Using the spin of an open shell in a 2-RDM bound: 7 electrons in 6 orbitals of the radical [CH2]SSC with its C1–H5 and C1–H6 bonds stretched to 1.85 Å

The radical C₂H₅S₂ (SMILES [CH2]SSC, with its heavy atoms numbered from the left), with its C1–H5 and C1–H6 bonds stretched from 1.07 to 1.85 Å. We keep 7 electrons in 6 localized ROHF/6-31G orbitals of the doublet, and freeze the other 42. Filled in the mean field: 1 = σ(C1–H6), 2 = p(S2), 3 = σ(H5–C1–H6). Half filled: 4 = p(C1). Empty: 5 = σ*(C1–H5), 6 = σ*(C1–H6).

H = Σ h_pq E_pq + ½ Σ (pq|rs)(E_pq E_rs − δ_qr E_ps), where E_pq = a_p†a_q + b_p†b_q, and a and b annihilate up and down electrons. Our bounds are for this finite model, defined by these rounded integrals, with h_pq = h_qp, (pq|rs) = (qp|rs) = (rs|pq) and all others zero. Repulsion integrals under 15 were replaced by their mean field. All energies are in millihartree.
h11 = −2728, h22 = −2097, h33 = −2228, h44 = −2460, h55 = −2118, h66 = −2124, h12 = −1, h13 = −8, h14 = −21, h15 = −217, h16 = −231, h23 = −56, h24 = −196, h25 = −65, h26 = 93, h34 = 17, h35 = −287, h36 = 274, h45 = 2, h46 = 27, h56 = 46
(11|11) = 479, (11|22) = 242, (11|33) = 382, (11|44) = 454, (11|55) = 411, (11|66) = 429, (22|22) = 451, (22|33) = 219, (22|44) = 295, (22|55) = 229, (22|66) = 235, (33|33) = 371, (33|44) = 344, (33|55) = 392, (33|66) = 369, (44|44) = 523, (44|55) = 386, (44|66) = 391, (55|55) = 521, (55|66) = 314, (66|66) = 513
(13|13) = 95, (14|14) = 75, (15|15) = 71, (16|16) = 82, (24|24) = 30, (35|35) = 109, (36|36) = 90, (45|45) = 21, (46|46) = 24, (56|56) = 22
(11|15) = 71, (11|16) = 77, (11|24) = 58, (11|25) = 18, (11|26) = −29, (11|35) = 68, (11|36) = −51, (22|15) = 18, (22|16) = 20, (22|24) = −36, (22|25) = −17, (22|26) = 29, (22|35) = 39, (22|36) = −37, (22|46) = −16, (22|56) = −26, (33|24) = 35, (33|25) = 16, (33|26) = −22, (33|36) = −19, (44|14) = 21, (44|15) = 81, (44|16) = 84, (44|23) = 15, (44|24) = 64, (44|25) = 15, (44|26) = −21, (44|34) = −17, (44|35) = 91, (44|36) = −79, (44|56) = −36, (55|13) = 89, (55|15) = 30, (55|16) = 41, (55|24) = 44, (55|25) = 25, (55|26) = −17, (55|35) = −33, (55|36) = −79, (66|13) = −83, (66|15) = 36, (66|16) = 28, (66|24) = 42, (66|26) = −35, (66|35) = 88, (66|36) = 26
(12|14) = 18, (13|15) = 17, (13|35) = −42, (13|36) = −42, (14|45) = 26, (14|46) = 24, (15|16) = 21, (15|24) = 16, (15|35) = 60, (15|36) = −19, (16|24) = 17, (16|35) = 20, (16|36) = −60, (24|35) = 15, (35|56) = −26, (36|46) = 15, (36|56) = 28

How cheaply can we narrow the window on the energy E of the lowest doublet, and how much comes from its spin alone? The variational 2-RDM (two-electron reduced density matrix) lower bound, or bootstrap, is a semidefinite program. Its unknowns are the one- and two-body moments (expectation values), and it minimizes ⟨H⟩ under conditions that the true state meets. The moments that it finds, the minimizer, need not be those of any state. They can be taken real, and averaged over spin rotations. For an open shell, averaging over rotations makes the program smaller but the bound weaker. We start with the sum rules ⟨N⟩ = 7, ⟨E_pq N⟩ = 7⟨E_pq⟩ and ⟨S²⟩ = ¾, and with ⟨O†O⟩ ≥ 0 for every O that removes two electrons (the P condition), adds two (Q) or moves one (G). Our plan from the start is to take the state with Sz = S in place of the average over rotations. In the first step we compare that with some cheap conditions, and then we set a target for the gap. At each later step we try further conditions, going on to larger ones, up to a limit, if none gains much. We shortlist them by their results, and from that list keep the cheapest that meets the target, or else the cheapest that gains at least half as much as the best.

For orbital 1, say, α1 = a1†a1, β1 = b1†b1, α1′ = 1 − α1, n1 = E11, m1 = 2 − n1, q1 = n1 − 1, S1 is its spin, and s1 and d1 project on single and double occupation. A configuration lists the number of electrons in each orbital. The upper bound comes from a trial state, here the lowest doublet eigenvector, at −10079.41. Its main configurations, with their weights rounded down, are 222100 88.3%, 220120 2.8%, 220102 1.6%, 121120 1.6%, 121102 1.5%, 122110 0.63%. Numbers are computed in floating point unless they are called proved. Proved bounds are rounded outwards. Unproved energies and gains can be off by 1 in their last digit, as we round them so that they add up. Working uses the printed numbers, an expectation value given without working uses the unrounded moments, and a 0 may be a small number rounded.

Step 1. P, Q and G give −10096.05, which leaves a gap of 16.64. We show a few of the moments, rounded, in units of 10⁻³. We mostly pick ones that differ a lot from the trial state's, or that a test below depends on.
moment | meaning | trial state | minimizer
d6 | σ*(C1–H6) doubly occupied | 42 | 59
q4 | excess electrons in p(C1) | −2 | −40
s4 | p(C1) singly occupied | 994 | 951
S4·S6 | spin correlation of p(C1) and σ*(C1–H6) | −4 | 10
S5·S6 | spin correlation of σ*(C1–H5) and σ*(C1–H6) | −2 | 0
E53 | an electron from σ(H5–C1–H6) to σ*(C1–H5) | 2 | 8
E65 | an electron from σ*(C1–H5) to σ*(C1–H6) | 35 | 46
Against the trial state, the minimizer changes the terms of H that move no electrons by +24.3. Among the others, it saves most on moving an electron from σ(H5–C1–H6) to σ*(C1–H5) (−4.7), then an electron from σ(C1–H6) to σ*(C1–H5) (−4.3), then a pair from σ(C1–H6) to σ*(C1–H6) (−3.4).

In this step we search separately for inequalities that involve the total spin, and reserve up to two numbered tests for them, even if other kinds of test promise more. To find the other numbered tests, we scan thousands of simple inequalities and equations at the minimizer, and pick a few that it breaks, favouring short ones with a large estimated gain.

(1) While σ*(C1–H6) holds one electron, the other orbitals have spin 0 or 1, to make ½ in all. Then S6·S = ½(S² + S6² − (S − S6)²) is ¾ or −¼. So S6·S ≤ ¾ s6.
⟨S6·S⟩ = ⟨¾ s6 + S1·S6 + S2·S6 + S3·S6 + S4·S6 + S5·S6⟩ = ¾(23) + 1 + (−2) + (−3) + 10 + 0 = 23.25
⟨¾ s6 − S6·S⟩ = ¾(23) − 23.25 = −6, which is impossible. The trial state gives 9.1.

Erdahl's T2 condition is ⟨O†O + OO†⟩ ≥ 0 for any sum O of products of a creator followed by two annihilators. The three-body terms cancel.
(2) This tests the amplitude for moving an electron from σ*(C1–H5) to σ*(C1–H6) with the T2 operators u = b6†a5a6, v = b5†a5a6 and w = b3†a3a6, writing (u,v) for ⟨u†v + vu†⟩.
(u,u) = ⟨α5α6β6′ + α5′α6′β6⟩ = ⟨β6 + α5α6 − α5β6 − α6β6⟩ = 71 + 17 − 17 − 59 = 12
(v,v) = ⟨α5β5′α6 + α5′β5α6′⟩ = ⟨β5 − α5β5 + α5α6 − β5α6⟩ = 81 − 65 + 17 − 17 = 16
(w,w) = ⟨α3β3′α6 + α3′β3α6′⟩ = ⟨α3′ − α3′β3′ − α3′α6 + β3′α6⟩ = 81 − 62 − 45 + 43 = 17
(u,v) = ⟨b6†b5 − b6†b5α5 − b6†b5α6⟩ = 23 − 2 − 3 = 18
(u,w) = ⟨−a3†b6†b3a5⟩ = 10
(v,w) = ⟨−a3†b5†b3a5⟩ = −1
For O = 4u − 3v − 2w, (O,O) = 16(12) + 9(16) + 4(17) − 24(18) − 16(10) + 12(−1) = −200, which is impossible. The trial state gives 75. Mixing in 200/275 ≈ 73% of the trial state would repair it, so alone it can close at most that much of the gap.

(3) X = α4 + β4 − β1′ takes integer values, so X(X − 1) ≥ 0.
⟨½X(X − 1)⟩ = ⟨β1′ − β1′α4 − β1′β4 + α4β4⟩ = 45 − 24 − 32 + 4 = −7, which is impossible. The trial state gives 1.3. So alone it can close at most 7/8.3 ≈ 84% of the gap.

T1 is like T2, but for products of three annihilators. Braces limit O to some orbitals. Three sets in braces give the orbitals for each of O's three factors. Doublet or quartet limits O to that spin.
A condition's cost is its number of Lagrange multipliers: one for an equation or inequality, and r(r + 1)/2 for each spin block with r rows, which makes 2034 for P, Q and G. Its least eigenvalue is that of its matrix at the current minimizer, in the moments' units, with a row for each distinct product of operators. Its gain is the rise in the bound when we add it and solve again.
Instead of averaging over rotations, we can take the member |ψ⟩ of the multiplet with Sz = S. Its up and down moments are then separate unknowns, the sum rules say that N↑ − 4, N↓ − 3 and S₊ = Σ a_p†b_p annihilate it, and each block has one change in Sz instead of one spin.
To search for good orbitals for a type of condition, we estimate the gains of many choices, solve with up to three of the most promising, and list the best. Other candidates may just take the orbitals of a numbered test. In all we solve with 15 conditions, and list 10.
condition | cost | least eigenvalue | gain
(2) alone | 1 | – | 0.29
(3) alone | 1 | – | 0.12
(1) for every choice of orbitals | 6 | – | 0.11
(3) for every choice of orbitals | 30 | – | 0.12
T2 on {3,5,6}†{6}{3,5} | 99 | −7.6 | 0.36
quartet T1 | 210 | −9.3 | 1.41
T1 on {1,3,5,6} | 220 | −15 | 3.22
doublet T2 on {1,5,6}†{1,4}{5,6} | 300 | −22 | 1.17
quartet T2 on {1,4,5,6} | 300 | −16 | 1.76
P, Q and G for Sz = S | 5772 | – | 10.22
Taking Sz = S gains most in this table, but we put a low cap on the others' cost. Adding all of T1 instead would gain 12.20 at a cost of 2695. As planned, we take Sz = S from now on, and the gap falls to 6.42. We set a target of 1.

Step 2. The unit is now 10⁻⁴.
moment | meaning | trial state | minimizer
s4 | p(C1) singly occupied | 9942 | 9791
m1n6 | holes in σ(C1–H6) times electrons in σ*(C1–H6) | 742 | 1007
α2 − β2 | spin density of p(S2) | 15 | 93
α4 − β4 | spin density of p(C1) | 9757 | 9486
E51E63 | electrons from σ(C1–H6) to σ*(C1–H5) and from σ(H5–C1–H6) to σ*(C1–H6) | 856 | 1196

(4) This tests the amplitude for moving two electrons from σ(H5–C1–H6) to σ(C1–H6) and σ*(C1–H5) with the T1 operators u = b1a5a6, v = a3b3a5 and w = a3b3a6.
(u,u) = ⟨β1α5α6 + β1′α5′α6′⟩ = ⟨β1′ − β1′α5 − β1′α6 + α5α6⟩ = 507 − 301 − 326 + 145 = 25
(v,v) = ⟨α3β3α5 + α3′β3′α5′⟩ = ⟨α5 + α3′β3′ − α3′α5 − β3′α5⟩ = 718 + 561 − 483 − 489 = 307
(w,w) = ⟨α3β3α6 + α3′β3′α6′⟩ = ⟨α6 + α3′β3′ − α3′α6 − β3′α6⟩ = 632 + 561 − 379 − 395 = 419
(u,v) = ⟨a6†b1†b3a3⟩ = −98
(u,w) = ⟨−a5†b1†b3a3⟩ = 139
(v,w) = ⟨a6†a5 − a6†a5α3′ − a6†a5β3′⟩ = 199 − 73 − 133 = −7
For O = 3u + v − w, (O,O) = 9(25) + 307 + 419 + 6(−98) − 6(139) − 2(−7) = −457, which is impossible. The trial state gives 338.

(5) In a doublet, the spins of σ(C1–H6) and σ(H5–C1–H6) are correlated equally along every axis, since S1·S3 − 3 S1z S3z has spin 2, which can't couple ½ to ½.
⟨S1·S3 − 3 S1z S3z⟩ = ⟨−½ α1′α3′ + ½ β1′α3′ + ½ α1′β3′ − a1†b3†b1a3 − ½ β1′β3′⟩ = −½(51) + ½(272) + ½(151) − 116 − ½(177) = −18.5, which is impossible.

Spin-resolved P, Q and G count only the part of O|ψ⟩ whose spin equals its Sz = M ≥ 0. With O′ = [S₊, O] and O″ = [S₊, O′], its squared norm is ⟨O†O⟩ − ⟨O′†O′⟩/(2M + 2) + ⟨O″†O″⟩/(2(2M + 2)(2M + 3)). The quadrupole sum rules say that all two-body operators of spin 2 have zero expectation in a doublet. A triangle inequality says that the probabilities of an occupation pattern on three spin orbitals and of its opposite have a nonnegative sum.
We solve with 14 conditions, and list 10.
condition | cost | least eigenvalue | gain
(4) with any coefficients | 6 | −43 | 0.06
T2 on {5,6} | 116 | −17 | 0.00
quadrupole sum rules | 120 | – | 0.95
T1 on {5,6}{1,5,6}{3,5,6} | 362 | −71 | 1.18
T1 on {1,3,5,6} | 620 | −100 | 2.09
spin-resolved Q | 786 | −97 | 0.59
spin-resolved P | 786 | −30 | 0.07
all triangle inequalities | 880 | −26 | 0.02
T2 on {5,6}†{1,4}{4,5,6} | 1166 | −77 | 0.30
spin-resolved G | 3294 | −107 | 1.42
We keep T1 on {5,6}{1,5,6}{3,5,6}, and the gap falls to 5.24.

Step 3.
moment | meaning | trial state | minimizer
s4 | p(C1) singly occupied | 9942 | 9795
n5n6 | electrons in σ*(C1–H5) times electrons in σ*(C1–H6) | 160 | 459
α2 − β2 | spin density of p(S2) | 15 | 79
α4 − β4 | spin density of p(C1) | 9757 | 9532
E51E63 | electrons from σ(C1–H6) to σ*(C1–H5) and from σ(H5–C1–H6) to σ*(C1–H6) | 856 | 1145

(6) In a doublet, the spins of σ(H5–C1–H6) and p(C1) are correlated equally along every axis, since 3 S3z S4z − S3·S4 has spin 2, which can't couple ½ to ½.
⟨3 S3z S4z − S3·S4⟩ = ⟨−½ α3′α4 + ½ β3′α4 + ½ α3′β4 + a3†b4†b3a4 − ½ β3′β4⟩ = −½(677) + ½(615) + ½(47) + 54 − ½(159) = −33, which is impossible.

We solve with 16 conditions, and list 10.
condition | cost | least eigenvalue | gain
T2 on {5,6} | 116 | −0.82 | 0.00
quadrupole sum rules | 120 | – | 1.06
T1 on {1,3,5,6} | 620 | −64 | 0.91
spin-resolved P | 786 | −33 | 0.06
spin-resolved Q | 786 | −63 | 0.29
T2 on {2,4}†{5,6}{1,3,6} | 1166 | −34 | 0.12
T1 on {3,5,6}{3,5,6}{1,4,5,6} | 1178 | −67 | 1.12
T1 on {1,3,4,5,6} | 2660 | −93 | 2.66
T2 on {1,3,4,5,6}†{1,6}{4,6} | 2790 | −43 | 0.19
spin-resolved G | 3294 | −99 | 1.13
We keep T1 on {1,3,4,5,6}, and the gap falls to 2.58.

Step 4.
moment | meaning | trial state | minimizer
m2 | holes in p(S2) | 22 | 88
s4 | p(C1) singly occupied | 9942 | 9886
α2 − β2 | spin density of p(S2) | 15 | 55
α4 − β4 | spin density of p(C1) | 9757 | 9656
E61E42 | electrons from σ(C1–H6) to σ*(C1–H6) and from p(S2) to p(C1) | −310 | −607
Against the trial state, the minimizer changes the terms of H that move no electrons by +5.48. Among the others, it saves most on moving two electrons from σ(C1–H6) and p(S2) to p(C1) and σ*(C1–H6) (−1.01), then two electrons from σ(C1–H6) and σ(H5–C1–H6) to σ*(C1–H5) and σ*(C1–H6) (−0.76), then an electron from p(S2) to σ*(C1–H5) (−0.71).

(7) In a doublet, the spins of p(S2) and p(C1) are correlated equally along every axis, since 3 S2z S4z − S2·S4 has spin 2, which can't couple ½ to ½.
⟨3 S2z S4z − S2·S4⟩ = ⟨−½ α2′α4 + ½ β2′α4 + ½ α2′β4 + a2†b4†b2a4 − ½ β2′β4⟩ = −½(13) + ½(43) + ½(5) + 3 − ½(54) = −6.5, which is impossible.

We solve with 10 conditions, and list 9.
condition | cost | least eigenvalue | gain
quadrupole sum rules | 120 | – | 0.32
spin-resolved P | 786 | −6.1 | 0.01
spin-resolved Q | 786 | −13 | 0.09
all triangle inequalities | 880 | 14 | 0.00
T1 on {2,4,5,6}{3,4,5,6}{3,4,5,6} | 2272 | −22 | 0.08
T1 on {1,2,3,5,6} | 2660 | −32 | 0.38
spin-resolved G | 3294 | −22 | 0.38
T2 on {2,3,4,5,6}†{1,3}{3,5,6} | 7130 | −17 | 0.04
all of T1 | 8610 | −49 | 1.25
We keep all of T1, and the gap falls to 1.33.

Step 5. The unit is now 10⁻⁵.
moment | meaning | trial state | minimizer
m2 | holes in p(S2) | 224 | 449
s4 | p(C1) singly occupied | 99423 | 99065
α3 − β3 | spin density of σ(H5–C1–H6) | −221 | −41
α4 − β4 | spin density of p(C1) | 97566 | 96957
E51E63 | electrons from σ(C1–H6) to σ*(C1–H5) and from σ(H5–C1–H6) to σ*(C1–H6) | 8559 | 9218

(8) In a doublet, the spins of σ(C1–H6) and p(S2) are correlated equally along every axis, since S1·S2 − 3 S1z S2z has spin 2, which can't couple ½ to ½.
⟨S1·S2 − 3 S1z S2z⟩ = ⟨−½ α1′α2′ + ½ β1′α2′ + ½ α1′β2′ − a1†b2†b1a2 − ½ β1′β2′⟩ = −½(15) + ½(26) + ½(98) − (−4) − ½(177) = −30, which is impossible.

We can ask that a few orbitals have a positive reduced density matrix, with only the electron numbers and spins that the other orbitals can complete. Its higher moments are new unknowns, shared with any other condition on those orbitals.
We solve with 13 conditions, and list 11.
condition | cost | least eigenvalue | gain
quadrupole sum rules | 120 | – | 0.18
spin-resolved Q | 786 | −48 | 0.04
spin-resolved P | 786 | 10 | 0.00
density matrices of {1,2,3}, {1,2,4}, {1,2,5} and {1,2,6} | 872 | – | 0.00
T2 on {1,2,3} | 1422 | 33 | 0.00
T1 on {1,2,3,5,6} | 2660 | 1.2 | 0.00
T1 on {1,2,3,4,5} | 2660 | 7.3 | 0.00
spin-resolved G | 3294 | −92 | 0.14
T2 on {1,2,3,4,5,6}†{1,3,5,6}{1,3,5,6} | 18888 | −80 | 0.11
T2 on {1,3,4,5,6} | 33350 | −114 | 0.25
T2 on {1,2,3,4,5,6}†{1,3,5,6}{1,2,3,5,6} | 45480 | −128 | 0.50
The last addition has cut the gain of T1 on {1,2,3,5,6} from 0.38 to 0.00. We keep T2 on {1,2,3,4,5,6}†{1,3,5,6}{1,2,3,5,6}, and the gap falls to 0.83.

T2′ extends T2 by letting each of its two squares add its own single annihilators, on any of the same orbitals, to O.
That meets the target. All three spin-resolved conditions and the quadrupole sum rules, in place of our additions, would leave 4.28. Leaving out each addition in turn would lose 0.00, 0.00, 0.20 and 0.50. So T1 on {1,3,4,5,6}, the costliest that the target can spare, could now be dropped, which would save 2660 and leave a gap of 0.83. For comparison, P, Q and G for Sz = S would leave 1.33 with all of T1 at a cost of 8610, or 0.09 with all of T2′ at a cost of 109632.

For the conditions that we kept, the Lagrange multipliers write H as a constant plus terms with nonnegative expectation values (a sum-of-squares certificate, too long to print). Rounding them and the trial state, checking in exact arithmetic and rounding the result outwards proves −10080.25 ≤ E ≤ −10079.40.
Evaluating the certificate in the trial state shows where the remaining gap is, rounded so as to add up: 0.01 in P, 0.08 in Q, 0.26 in G, 0.19 in all of T1 and 0.29 in T2 on {1,2,3,4,5,6}†{1,3,5,6}{1,2,3,5,6}. The other conditions have under 0.01 each.